A strict-correlation bound on the ground state of four electrons hopping on 8 sites of a triangular lattice

A finite lattice model has four spin-½ electrons, at most two per site. Along two unit vectors at 60°, the sites are A (0,0), B (1,0), C (2,0), D (3,0), E (4,0), F (1,1), G (2,1), H (4,1):

  A B C D E
     F G   H

The Coulomb pair energy 100/r is rounded to w = 100, 58, 50, 38, 33, 28, 25, 22 at squared distances r² = 1, 3, 4, 7, 9, 13, 16, 21. A pair on one site has w = 300. A trap 20r² around C gives the rounded site energies v = A 80, B 20, C 0, D 20, E 80, F 20, G 20, H 140. With n_i counting the particles on site i, the Hamiltonian is Ĥ = T + Σ v_i n_i + W, where W is the total repulsion and T hops with amplitude −t = −10 along the bonds AB, BC, BF, CD, CF, CG, DE, DG, EH, FG. E₀ is its lowest eigenvalue.

Bounds are rounded outwards (lower ones down, upper ones up). Gaps come from the printed numbers.

The pair energies are
    A   B   C   D   E   F   G   H
A 300 100  50  33  25  58  38  22
B     300 100  50  33 100  58  28
C         300 100  50 100 100  38
D             300 100  58 100  58
E                 300  38  58 100
F                     300 100  33
G                         300  50
H                             300

Upper bounds. Without hopping, a best configuration (list of occupied sites) is ACEF, with repulsion 50 + 25 + 58 + 50 + 100 + 38 = 321 and site energy 180, so E₀ ≤ 501. A trial vector from diagonalizing 784 states of least |S_z| gives E₀ ≤ 459.31, with ⟨n⟩ = A 0.89, B 0.25, C 0.61, D 0.26, E 0.85, F 0.54, G 0.53, H 0.07. Gaps are relative to the 41.69 that hopping gains.

Lower bounds. For any potential u, Ĥ = (T + Σ (v_i + u_i) n_i) + (W − Σ u_i n_i). The first part describes free fermions, and is at least the sum of its lowest filled levels, which are rounded down here. The second is classical, and is at least its minimum over the 266 configurations.
1. Take u = 0. The filled levels sum to −2·18.10 + 2·12.71 = −10.78. The classical minimum is 262, at ADFH. So E₀ ≥ 251.22 (gap 499%).
2. Take u = −v, which leaves bare hopping. The filled levels sum to −2·30.28 − 2·14.43 = −89.42. The classical minimum is 321 + 180 = 501, at ACEF (tied with ACEG). So E₀ ≥ 411.58 (gap 114%).
3. Take the mean field of the trial occupations, Σ_{j≠i} w_ij ⟨n_j⟩ + 150⟨n_i⟩, rounded and shifted: u = (67, 110, 134, 110, 68, 116, 117, 0). The filled levels sum to 2·103.80 + 2·121.61 = 450.82. The classical minimum is 321 − 386 = −65, at ACEG. So E₀ ≥ 385.82 (gap 176%).
4. Maximize over u, which is Kohn–Sham theory with the strictly correlated functional, and round: u = (48, 122, 138, 122, 52, 115, 115, 0). The filled levels sum to 2·107.10 + 2·121.21 = 456.62. The classical minimum is 321 − 353 = −32, at ACEF (tied with ACEG, BDEF and BDFH). So E₀ ≥ 424.62 (gap 83%).

Before u is rounded, mixtures of the free ground states and of the classical minima share one density, A 0.55, B 0.45, C 0.55, D 0.45, E 0.79, F 0.51, G 0.49, H 0.21 (uncertified). The determinant of the filled levels is itself a trial state, with energy at most 583.8, which is worse than not hopping at all. The gap of 34.69 has two sources: the trial vector lies 20.59 above step 4's sum of levels and 14.10 above its classical minimum. Eight of the vector's likeliest configurations are
configuration | repulsion W | Σu | W − Σu above its minimum | probability
ACEG | 50 + 25 + 38 + 50 + 100 + 58 = 321 | 353 | 0 | 0.208
ACEF | 50 + 25 + 58 + 50 + 100 + 38 = 321 | 353 | 0 | 0.205
AEFG | 25 + 58 + 38 + 38 + 58 + 100 = 317 | 330 | 19 | 0.110
ADEF | 33 + 25 + 58 + 100 + 58 + 38 = 312 | 337 | 7 | 0.074
ABEG | 100 + 25 + 38 + 33 + 58 + 58 = 312 | 337 | 7 | 0.065
BCEG | 100 + 33 + 58 + 50 + 100 + 58 = 399 | 427 | 4 | 0.031
ACDF | 50 + 33 + 58 + 100 + 100 + 58 = 399 | 423 | 8 | 0.025
ACDE | 50 + 33 + 25 + 100 + 50 + 100 = 358 | 360 | 30 | 0.024

Changing the hopping, with u optimized anew and each gap relative to that hopping's gain:
t | E₀ ≥, with u = 0 | E₀ ≥, best u | E₀ ≤ | gap
2 | 295.4 | 490.02 | 497.32 | 198%
5 | 283.9 | 466.99 | 486.16 | 129%
10 | 251.2 | 424.62 | 459.31 | 83%
20 | 175.7 | 337.66 | 393.12 | 51%
50 | −70.1 | 73.08 | 160.93 | 26%
200 | −1381.1 | −1260.88 | −1135.54 | 7.7%